Barta's bound for the XXZ model on a ring of 15 with second-neighbour bonds

For 15 spins 1/2, H = Σ (−SᵢˣSⱼˣ − SᵢʸSⱼʸ − 0.5 SᵢᶻSⱼᶻ) over 30 bonds: the path 1–2–…–15, 1–3, 1–14, 1–15, 2–4, 2–15, 3–5, 4–6, 5–7, 6–8, 7–9, 8–10, 9–11, 10–12, 11–13, 12–14, 13–15. Bound the lowest energy E with total Sᶻ = 1/2, and the step from E to the lowest energy with Sᶻ = 3/2.

Bounds are rounded outwards (lower ones down, upper ones up) unless marked “about”, and the stars' minima are rounded down. Errors and the step's range come from the printed bounds.

Every exchange element is −1/2, though the graph has odd loops, so E ≥ min Hψ/ψ for any ψ > 0 on the 6435 configurations with 7 spins down. If a counts antiparallel bonds, ψ = 1 has Hψ/ψ = −3.75 − 0.25a. As a is at most 22 and averages 30×2×7×8/(15×14) = 16, −9.25 ≤ E ≤ −7.750.

Take ψ = tᵃ with t = 1.05. Exchanging an antiparallel bond's spins adds −½t^(the change in a) to the diagonal energy. The worst configuration at each a:
a | configurations | down spins of the worst | Hψ/ψ
22 | 15 | {1,2,5,6,9,10,13} | 1.75 − ½(2 + 18t⁻² + 2t⁻⁴) ≥ −8.236
20 | 525 | {1,2,5,6,9,11,13} | 1.25 − ½(2t² + 6 + 12t⁻²) ≥ −8.295
18 | 1890 | {1,2,3,7,8,11,12} | 0.75 − ½(6t² + 6 + 6t⁻²) ≥ −8.279
16 | 2055 | {1,3,5,7,9,11,13} | 0.25 − ½(10t² + 6) ≥ −8.263
14 | 1200 | {1,2,3,5,9,10,11} | −0.25 − ½(2t⁴ + 9t² + 2 + t⁻²) ≥ −7.881
12 | 525 | {1,2,3,4,9,10,11} | −0.75 − ½(6t⁴ + 6t²) ≥ −7.705
10 | 180 | {1…6,11} | −1.25 − ½(4t⁴ + 2t² + 4) ≥ −6.784
8 | 30 | {1…6,8} | −1.75 − ½(2t⁴ + 5t² + t⁻²) ≥ −6.176
6 | 15 | {1…7} | −2.25 − ½(4t⁴ + 2t²) ≥ −5.784
So E ≥ −8.295. Raising t worsens the row a = 18, and lowering it a = 20. Numerically, those values of a hold 42% and 16% of the true state's weight.

For comparison, a star of d bonds with Sᶻ = m has its lowest level at −Δ/4 − ½√((d+1)²/4 + (Δ² − 1)m²) if |m| ≤ (d − 1)/2, where Δ = −0.5 is the zz coupling. Its polarized states, at Δd/4, lie higher. H is half the sum of the stars of 4 bonds around every site, with the minima 0.125 − ½√(2.5² − 0.75×0.5²), so E ≥ ½(−15×1.107) = −8.3025.

The eigenvector certifies −7.93462 ≤ E ≤ −7.93461. Barta's and Rayleigh's bounds, each optimized, with parameters counted after symmetry and errors relative to that upper end:
  tᵃ (1 parameter): −8.281 (4.4%) and −7.891 (0.55%)
  a factor per bond and site (2 parameters): −8.281 (4.4%) and −7.896 (0.49%)
  + pairs at distance 2 (4 parameters): −8.132 (2.5%) and −7.9291 (0.069%)
  + all pairs (6 parameters): −7.963 (0.36%) and −7.93452 (0.0011%)
Rayleigh's best t is about 1.100, and at its unrounded value Barta's bound is about −8.8.

With 6 spins down, such functions give [−7.802, −7.77956]. So by them alone the step lies between −7.802 + 7.93452 = 0.13252 and −7.77956 + 7.963 = 0.18344. That sector's eigenvector certifies [−7.77964, −7.77963], and the two eigenvectors narrow the difference to [0.15497, 0.15499].